Saturation field of competing exchange on the stacked kagome lattice, J = (0.5, −1)

Spins 1/2 sit on the infinite stacked kagome lattice (identical layers directly above each other). Its 3D cell has three sites (A1 to A3), and A2(0,1,0) is A2 shifted by (0,1,0) cells. Each cell's nine bonds form two symmetry classes:
class 1, J₁ = 0.5: A1–A2, A1–A2(0,1,0), A1–A3, A1–A3(−1,1,0), A2–A3, A2–A3(−1,0,0) (in a layer, making sheets)
class 2, J₂ = −1: A1–A1(0,0,1), A2–A2(0,0,1), A3–A3(0,0,1) (between layers, making chains)
H = Σ J Sᵢ·Sⱼ − h Σ Sᶻᵢ counts each bond once, with ħ = 1. Bound h*, the least h at which the fully polarized state is a ground state.

Bounds are rounded outwards (lower ones down, upper ones up), and a tiny safety margin can shift even round values. Gaps come from the printed bounds.

Let p₁, p₂ average the singlet projector Π = 1/4 − S·S by class, and n average ν = 1/2 − Sᶻ. A cell's energy exceeds the polarized state's by −3p₁ + 3p₂ + 3hn. Since 0 ≤ Πᵢⱼ ≤ νᵢ + νⱼ, and the antiferromagnetic couplings sum to 2 at A1, h* ≤ 2.

Give a magnon, or one flipped spin, the amplitudes u = −1, 0, 1 on A1, A2, A3 in every cell. A bond's Π is then (Δu)²/2, and by class Σ(Δu)² is 4 × 1² + 2 × 2² = 12 and 0. So h* ≥ (0.5 × 12)/(2 × 2) = 3/2 = 1.5.

A search for compact bound states of two, three or four magnons found none that beats one magnon.

Spread the coefficients of −3p₁ + 3p₂ + 3hn over a cluster to make an operator W, perhaps with added terms whose weights cancel over equivalent places. If W ≥ 0, then summing its symmetry copies shows that no state lies below the polarized one, so h* ≤ h. Here is one of 5 clusters tried with tuned weights, the best trade-off of bound and simplicity in its size range:
I, a class-2 bond with two of its ten neighbours: A1, A1(0,0,1), A2, A3
The table has the best h at which a search by Newton's method certified each, to 0.001, with the number of free weights in brackets.
cluster | sites | equal weights | tuned weights | added pair terms | added three-site terms | gap relative to 1.500 | seconds
I | 4 | 2.001 | 1.501 (3) | 1.501 (5) | 1.501 (6) | 0.067% | 0.2

At h = 1.51, number the sites of I from 1 to 4 and share out these weights evenly:
Π, class 1, total −3: −2 over 1–3, 1–4; −1 over 3–4
Π, class 2, total 3: 3 over 1–2
ν, total 4.53: 1.5 over 1; 0 over 2; 3.03 over 3, 4
With 1 to 4 flipped spins, W's lowest levels are 0.0030, 0.20, 1.5, 4.5. Interval Cholesky factorization proves W ≥ 0.0029 outside the polarized state, where it vanishes, so h* ≤ 1.51. The table's 1.501 comes from a separate certificate at that h, with the weights tuned to seven decimals.

The best upper bound is the table's entry for I with tuned weights, whose certificate isn't printed. So 1.500 ≤ h* ≤ 1.501. The two sides are only 0.001 apart.